He in a trap: a lower bound from the local energy, built term by term

Electrons 1 and 2 move around a fixed nucleus of charge 2. Their distances from it are a and b, and from each other u, and ∇ acts on the coordinates of both. A harmonic trap of frequency 2.5 pulls both towards the nucleus. E is the ground-state energy. In atomic units
  H = −∇²/2 + V, with V = −2/a − 2/b + 1/u + 25a²/8 + 25b²/8.
A large variational calculation gives E ≈ 0.41643 (computed). The task is to prove a lower bound without a basis set.

The configurations are |a − b| ≤ u ≤ a + b. The cosines of the triangle's angles at 1, 2 and the nucleus are c₁ = (a² + u² − b²)/(2au), c₂ = (b² + u² − a²)/(2bu) and c = (a² + b² − u²)/(2ab). The lowest state is unique and has no nodes, so it is a function of a, b and u that is symmetric in a and b. With Δ = ∇²,
  |∇a|² = 1, |∇b|² = 1, |∇u|² = 2, ∇a·∇b = 0, ∇a·∇u = c₁, ∇b·∇u = c₂, Δa = 2/a, Δb = 2/b, Δu = 4/u.

The local energy of φ = exp(−S) is
  W = Hφ/φ = V + ΔS/2 − |∇S|²/2.
For any state ψ of this form, integration by parts gives ⟨ψ|H − W|ψ⟩ = ∫|∇ψ − ψ∇φ/φ|²/2 ≥ 0, so E ≥ inf W (Barta's inequality). Here S must be finite inside the region. It may have cusps, but no kink across a surface, which would add a delta function to W. W is concave in the coefficients of S, so optimizing them is a convex problem with one constraint for each configuration, and only a few constraints are active. Adding a multiple of f to S changes W at the rate Δf/2 − ∇S·∇f. It can raise the best bound by at most its coefficient times the sum of these rates, weighted by the active constraints' Lagrange multipliers. Limits are for ε → 0⁺. Where W diverges, the constraint is that its leading coefficient is not negative, and the rates are those of that coefficient. The rates use the printed coefficients. Multipliers and optimized values are only computed. The multipliers add up to 1, apart from those where W diverges, and negligible ones are left out. “Proved” means that W ≥ the bound, with its denominators cleared, was verified rigorously for all configurations by Bernstein subdivision. Proved bounds are rounded down, and the gaps and their percentages come from the bounds and E as printed.

Start with S = α(a + b) + βu + γ(a² + b²), for which
  W = (α − 2)/a + (α − 2)/b + (2β + 1)/u + 6γ − β² + 25a²/8 + 25b²/8 − (α + 2γa)²/2 − (α + 2γb)²/2 − βc₁(α + 2γa) − βc₂(α + 2γb).
With γ = 0.6, β = −0.2 and α = 2, E ≥ −0.12 is proved, which leaves a gap of 0.54 to the computed E.
At the optimum, the active constraints are:
  (1) a = 0.59, b = 0.59, u = 0.76 (80° apart as seen from the nucleus): multiplier 0.87
  (2) a = 0.8, b = 0.2, u = 0.6 (in line on the same side of the nucleus): multiplier 0.13
  (3) a = 1 + ε, b = ε, u = 1 (electron 2 at the nucleus, in line on the same side of the nucleus): εW → α − 2, multiplier 1.4
Constraint (1) lies on a = b, where
  W = −β²(4b² − u²)/(4b²) + 2(α − 2)/b + (2β + 1)/u + 6γ + 25b²/4 − (α + 0.5βu/b + 2γb)².

Each new term comes from a scan of simple ones, with constants sized from the variational wave function. Every candidate in turn is added, with all the coefficients roughly optimized, and one is picked by how much of the gap it closes, with a penalty for a long Δf. The other candidates shown are sampled afterwards, favouring those that gain, but leaving out any that beat it or nearly tie. Pairs of the candidates shown are tried too, though some may be skipped. A pair is kept only if it looks clearly better than those tried that include the term picked and have no tiny coefficient. The search also tries dropping a term that it added earlier, or changing any constant in it. These tries are reported only when they are adopted.

Round 1. About 120 candidates are tried for a term δf, including these:
  f = au/(a + u) + bu/(b + u).
  f = ln(1 + a² + b²), Δf = 12/(1 + a² + b²) − 4a²/(1 + a² + b²)² − 4b²/(1 + a² + b²)².
  f = ln(0.5 + a² + b² + u²), Δf = 16(3 + 5a² + 5b² + 2u²)/(1 + 2a² + 2b² + 2u²)².
  f = b²/(5 + a + u) + a²/(5 + b + u).
  f = au/(0.5 + a + u)² + bu/(0.5 + b + u)².
  f = ab/(0.5 + a + b + u), Δf = 2a/(b(0.5 + a + b + u)) + 2b/(a(0.5 + a + b + u)) − 2a(2 + c₂)/(0.5 + a + b + u)² − 4ab/(u(0.5 + a + b + u)²) − 2b(2 + c₁)/(0.5 + a + b + u)² + 4ab(2 + c₁ + c₂)/(0.5 + a + b + u)³.
  f = ln(5 + a + b + u), Δf = 2/(a(5 + a + b + u)) + 2/(b(5 + a + b + u)) + 4/(u(5 + a + b + u)) − 2(2 + c₁ + c₂)/(5 + a + b + u)².
With all the coefficients optimized again:
  f | rates at (1), (2), (3) | weighted sum | best δ | bound
  au/(a + u) + bu/(b + u) | −1.3, 0.76, 1 | 0.37 | 0.072 | −0.09
  ln(1 + a² + b²) | −0.54, −0.12, 0 | −0.49 | −0.50 | 0.12
  ln(0.5 + a² + b² + u²) | −1.2, 2.3, 0 | −0.75 | −0.26 | 0.05
  b²/(5 + a + u) + a²/(5 + b + u) | −0.017, −0.069, −0.028 | −0.063 | −4.4 | −0.06
  au/(0.5 + a + u)² + bu/(0.5 + b + u)² | −0.58, −0.0049, 0.44 | 0.11 | no gain (meaning under about 1% of what is left to gain)
  ab/(0.5 + a + b + u) | −0.47, 0.66, 0.4 | 0.24 | no gain
  ln(5 + a + b + u) | −0.39, 0.57, 0.14 | −0.069 | no gain
Keep ln(1 + a² + b²), so that S = α(a + b) + βu + γ(a² + b²) + δ ln(1 + a² + b²).
With δ = −0.5, γ = 0.89, β = −0.21 and α = 2.01, E ≥ 0.11 is proved, which leaves a gap of 0.31.
At the optimum, the active constraints are:
  (1) a = 0.456, b = 0.456, u = 0.723 (105° apart as seen from the nucleus): multiplier 0.54
  (2) a = 0.86, b = 0.86, u = 0.88 (62° apart as seen from the nucleus): multiplier 0.3
  (3) a = 0.59, b = 0.09, u = 0.5 (in line on the same side of the nucleus): multiplier 0.16
Constraint (3) lies on a = b + ℓ, u = ℓ for some ℓ, where
  W = (α − 2)/b + (2β + 1)/ℓ + 25(b + ℓ)²/8 + 6γ + 25b²/8 + 6δ/(1 + 2b² + 2bℓ + ℓ²) − 2δ(b + ℓ)²/(1 + 2b² + 2bℓ + ℓ²)² − 2δb²/(1 + 2b² + 2bℓ + ℓ²)² + (α − 2)/(b + ℓ) − (α + β + 2γ(b + ℓ) + 2δ(b + ℓ)/(1 + 2b² + 2bℓ + ℓ²))²/2 − (α − β + 2γb + 2δb/(1 + 2b² + 2bℓ + ℓ²))²/2.

Round 2. About 120 candidates are tried for a term ηf, including these:
  f = (a − b)²/(0.3 + a + b)², Δf = 4(a − b)/(a(0.3 + a + b)²) − 4(a − b)/(b(0.3 + a + b)²) + 4/(0.3 + a + b)² − 4(a − b)²/(a(0.3 + a + b)³) − 4(a − b)²/(b(0.3 + a + b)³) + 12(a − b)²/(0.3 + a + b)⁴.
  f = ln(0.3 + u), Δf = 4/(u(0.3 + u)) − 2/(0.3 + u)².
  f = (a − b)²/(1 + a + b)², Δf = 4(a − b)/(a(1 + a + b)²) − 4(a − b)/(b(1 + a + b)²) + 4/(1 + a + b)² − 4(a − b)²/(a(1 + a + b)³) − 4(a − b)²/(b(1 + a + b)³) + 12(a − b)²/(1 + a + b)⁴.
  f = ln(5 + a² + b² + u²), Δf = 4(30 + 5a² + 5b² + 2u²)/(5 + a² + b² + u²)².
With all the coefficients optimized again:
  f | rates at (1), (2), (3) | weighted sum | best η | bound
  (a − b)²/(0.3 + a + b)² | 1.36, 0.490, −10.5 | −0.80 | no gain
  ln(0.3 + u) | −1.7, −1.2, 3.3 | −0.75 | −0.11 | 0.172
  (a − b)²/(1 + a + b)² | 0.55, 0.27, −3.3 | −0.15 | no gain
  ln(5 + a² + b² + u²) | 0.30, −0.67, 1.5 | 0.20 | 0.35 | 0.161
Keep ln(0.3 + u), so that S = α(a + b) + βu + γ(a² + b²) + δ ln(1 + a² + b²) + η ln(0.3 + u).
With η = −0.1, δ = −0.5, γ = 0.88, β = −0.11 and α = 2.015, E ≥ 0.16 is proved, which leaves a gap of 0.26.
At the optimum, the active constraints are:
  (1) a = 0.49, b = 0.49, u = 0.93 (143° apart as seen from the nucleus): multiplier 0.36
  (2) a = 0.843, b = 0.843, u = 1.16 (87° apart as seen from the nucleus): multiplier 0.32
  (3) a = 0.551, b = 0.135, u = 0.416 (in line on the same side of the nucleus): multiplier 0.32

Round 3. About 110 candidates are tried for a term ζf, including these:
  f = ab/(0.3 + a + b)², Δf = 2a/(b(0.3 + a + b)²) + 2b/(a(0.3 + a + b)²) − 8a/(0.3 + a + b)³ − 8b/(0.3 + a + b)³ + 12ab/(0.3 + a + b)⁴.
  f = ln(0.2 + (a − b)²), Δf = 4(a − b)/(a(0.2 + (a − b)²)) − 4(a − b)/(b(0.2 + (a − b)²)) + 4/(0.2 + (a − b)²) − 8(a − b)²/(0.2 + (a − b)²)².
  f = (a − b)²/(0.3 + u)², Δf = 4(a − b)/(a(0.3 + u)²) − 4(a − b)/(b(0.3 + u)²) + 4/(0.3 + u)² − 8(a − b)²/(u(0.3 + u)³) + 8(a − b)(c₂ − c₁)/(0.3 + u)³ + 12(a − b)²/(0.3 + u)⁴.
  f = ab/(a + b + u), Δf = 2a/(b(a + b + u)) + 2b/(a(a + b + u)) − 2a(2 + c₂)/(a + b + u)² − 4ab/(u(a + b + u)²) − 2b(2 + c₁)/(a + b + u)² + 4ab(2 + c₁ + c₂)/(a + b + u)³.
  f = ln(0.5 + a + b + u), Δf = 2/(a(0.5 + a + b + u)) + 2/(b(0.5 + a + b + u)) + 4/(u(0.5 + a + b + u)) − 2(2 + c₁ + c₂)/(0.5 + a + b + u)².
  f = ab, Δf = 2a/b + 2b/a.
With all the coefficients optimized again:
  f | rates at (1), (2), (3) | weighted sum | best ζ | bound
  ab/(0.3 + a + b)² | −0.44, −0.28, 1.1 | 0.10 | 0.053 | 0.177
  ln(0.2 + (a − b)²) | 10, 10, −12 | 3.0 | 0.0094 | 0.189
  (a − b)²/(0.3 + u)² | 1.3, 0.94, −15 | −4.0 | −0.014 | 0.216
  ab/(a + b + u) | −0.23, −0.71, 1.9 | 0.30 | 0.16 | 0.204
  ln(0.5 + a + b + u) | −1.9, −2.1, 5.1 | 0.28 | 0.030 | 0.179
  ab | −0.32, −3.1, 2.7 | −0.24 | no gain
Keep (a − b)²/(0.3 + u)², so that S = α(a + b) + βu + γ(a² + b²) + δ ln(1 + a² + b²) + η ln(0.3 + u) + ζ(a − b)²/(0.3 + u)².
With ζ = −0.014, η = −0.11, δ = −0.5, γ = 0.89, β = −0.125 and α = 2, E ≥ 0.21 is proved, which leaves a gap of 0.21.
At the optimum, the active constraints are:
  (1) a = 0.46, b = 0.46, u = 0.73 (105° apart as seen from the nucleus): multiplier 0.61
  (2) a = 0.87, b = 0.87, u = 0.98 (69° apart as seen from the nucleus): multiplier 0.29
  (3) a = 0.53, b = 0.14, u = 0.39 (in line on the same side of the nucleus): multiplier 0.1
  (4) a = ε + ε², b = ε², u = ε (both at the nucleus, in line on the same side of the nucleus): ε²W → α − 2, multiplier 0.84
  (5) a = 0.5 + ε, b = 0.5, u = ε (electrons 1 and 2 together): εW → 2β + 20η/3 + 1, multiplier 0.13

Round 4. About 110 candidates are tried for a term κf, including these:
  f = (a − u)²/(1 + a + u)² + (b − u)²/(1 + b + u)².
  f = ln(0.3 + a − b + u) + ln(0.3 − a + b + u).
  f = ln(0.5 + a) + ln(0.5 + b), Δf = 2/(a(0.5 + a)) − 1/(0.5 + a)² + 2/(b(0.5 + b)) − 1/(0.5 + b)².
  f = ln(5 + a² + b² + u²).
  f = ln(0.2 + a) + ln(0.2 + b), Δf = 2/(a(0.2 + a)) − 1/(0.2 + a)² + 2/(b(0.2 + b)) − 1/(0.2 + b)².
One more from the sample is left out, because its weighted sum of rates is unreliable.
With all the coefficients optimized again:
  f | rates at (1), (2), (3), (4), (5) | weighted sum | best κ | bound
  (a − u)²/(1 + a + u)² + (b − u)²/(1 + b + u)² | 0.36, 0.48, 1.6, 0, −2.4 | 0.21 | no gain
  ln(0.3 + a − b + u) + ln(0.3 − a + b + u) | −5.24, −4.23, 31.4, 0, 13.3 | 0.45 | 0.041 | 0.229
  ln(0.5 + a) + ln(0.5 + b) | −1.4, −3.4, 5.3, 2, 0 | 0.37 | 0.34 | 0.328
  ln(5 + a² + b² + u²) | 0.30, −0.86, 1.6, 0, 0 | 0.094 | 0.29 | 0.238
  ln(0.2 + a) + ln(0.2 + b) | −2.7, −4.5, 8.1, 5, 0 | 2.1 | 0.074 | 0.311
Keep ln(0.5 + a) + ln(0.5 + b), so that S = α(a + b) + βu + γ(a² + b²) + δ ln(1 + a² + b²) + η ln(0.3 + u) + ζ(a − b)²/(0.3 + u)² + κ(ln(0.5 + a) + ln(0.5 + b)).
With κ = 0.34, ζ = −0.047, η = −0.12, δ = −0.18, γ = 1.009, β = −0.099 and α = 1.3211, E ≥ 0.325 is proved, which leaves a gap of 0.091.

So far, S = 1.3211(a + b) − 0.099u + 1.009(a² + b²) − 0.18 ln(1 + a² + b²) − 0.12 ln(0.3 + u) − 0.047(a − b)²/(0.3 + u)² + 0.34(ln(0.5 + a) + ln(0.5 + b))
gives E ≥ 0.325. The gap is 17% of the first one. Optimized, all the terms give 0.328, and leaving out one that was added earlier would give:
  without ln(1 + a² + b²): 0.273
  without ln(0.3 + u): 0.21
  without (a − b)²/(0.3 + u)²: 0.19

The search went further. Those steps are left out, as each gained little or was not proved, but they did lead to a better bound. The best one proved is E ≥ 0.339, which leaves a gap of 0.077, and comes from
  S = 1.34(a + b) − 0.142u + a² + b² − 0.18 ln(1 + a² + b²) − 0.106 ln(0.3 + u) − 0.046(a − b)²/(0.3 + u)² + 0.33(ln(0.5 + a) + ln(0.5 + b)) + 0.016u².